Rydberg blockade on a 16-site patch of the maple-leaf lattice, at detuning Δ = 0

16 atoms sit on a triangular grid of spacing 1 (dots are empty):
   1   2   .   3   .
 .   4   5   6   7   8
   9  10  11  12   .
13  14   .  15   .   .
  16   .   .   .   .
A radius of 1.3 blockades 28 pairs. No such pair may be doubly excited. In units of half the Rabi frequency, H = −Σ σˣᵢ − Δk on the allowed configurations, where k counts excited atoms and Δ = 0. Bound the lowest energy E₀.

Bounds, including those on Hψ/ψ, ⟨k⟩ and the cliques' levels, are rounded outwards (lower ones down, upper ones up). Widths come from the printed bounds.

Keeping the blockade only inside the cliques {1,2,4}, {3,6,7}, {5,10,11}, {8}, {9}, {12,15}, {13,14,16} enlarges the space, which can only lower the energy. Each clique is then a superatom whose drive grows as √size, with lowest level −√3 > −1.733, −√2 > −1.415 and −√1 = −1, so E₀ ≥ −4×1.733 − 1.415 − 2×1 = −10.347.

Off-diagonal elements are ≤ 0, so E₀ ≥ min Hψ/ψ for any ψ > 0 (Barta). The N(k) configurations with k excitations leave at most F(k) atoms free to be excited. Take ψ = 0.65ᵏ. Then Hψ/ψ (last column) is lowest for an excited set that leaves the most free:
k | N | such a set | its free atoms | F | −k/0.65 − 0.65F ≥
0 | 1 | {} | {1…16} | 16 | −10.4
1 | 16 | {8} | {1…6,9…16} | 14 | −10.64
2 | 92 | {3,8} | {1,2,4,5,9…16} | 12 | −10.88
3 | 239 | {1,3,8} | {5,9…16} | 9 | −10.47
4 | 291 | {1,3,5,8} | {9,12…16} | 6 | −10.06
5 | 159 | {1,3,5,8,12} | {9,13,14,16} | 4 | −10.3
6 | 36 | {1,3,5,8,9,16} | {12,15} | 2 | −10.54
7 | 2 | {1,3,5,8,9,12,16} | {} | 0 | −10.77
So this ψ gives E₀ ≥ −10.88. From above, ψ = 0.6ᵏ weights the rows by N×0.36ᵏ ≈ 1, 5.76, 11.9, 11.2, 4.89, 0.961, 0.0784, 0.00157. The unrounded weights give ⟨k⟩ ≥ 2.457, so E₀ ≤ −(2/0.6)⟨k⟩ ≤ −8.19.

Now let ψ be any function of k. Barta gives E₀ ≥ −10.43 if every ratio r(k) = ψ(k+1)/ψ(k) has F(k)r(k) ≤ 10.43 − k/r(k−1). Rounding each down:
  r(0) = 10.43/16 → 0.6518
  r(1) = (10.43 − 1/0.6518)/14 → 0.6354
  r(2) = (10.43 − 2/0.6354)/12 → 0.6068
  r(3) = (10.43 − 3/0.6068)/9 → 0.6095
  r(4) = (10.43 − 4/0.6095)/6 → 0.6445
  r(5) = (10.43 − 5/0.6445)/4 → 0.668
  r(6) = (10.43 − 6/0.668)/2 → 0.7239
and finally 10.43 − 7/0.7239 ≈ 0.76 ≥ 0. This is a tridiagonal eigenproblem with squared off-diagonals (k+1)F(k) = 16, 28, 36, 36, 30, 24, 14. Rayleigh's upper bound replaces F(k) by its mean (k+1)N(k+1)/N(k), giving 16, 2²×92/16 ≈ 23.0, 3²×239/92 ≈ 23.4, 4²×291/239 ≈ 19.5, 5²×159/291 ≈ 13.7, 6²×36/159 ≈ 8.15, 7²×2/36 ≈ 2.72.

Barta's and Rayleigh's bounds, each optimized separately, with parameters counted after symmetry and widths relative to the 8.5367 that driving provably gains:
  ψ(k), from the two tridiagonal eigenvalues (7 parameters): [−10.4258, −8.2191], 26%
  a factor per excited atom (16 parameters): [−9.6825, −8.5079], 14%
  × a function of k (22 parameters): [−9.3288, −8.5129], 9.6%
  × a factor per free atom (33 parameters, 0.3 s): [−8.6796, −8.5351], 1.7%
  × pair factors at distance 2 in the blockade graph (61 parameters, 1 s): [−8.6036, −8.5358], 0.79%
  eigenvector (all 836 configurations): [−8.5368, −8.5367]

Eigenvectors also give E₀ ≥ −7.8921 at Δ = −0.25 and −9.2627 at 0.25. By concavity in Δ, the ground state's ⟨k⟩ lies between 4(8.5367 − 7.8921) = 2.5784 and 4(9.2627 − 8.5367) = 2.904.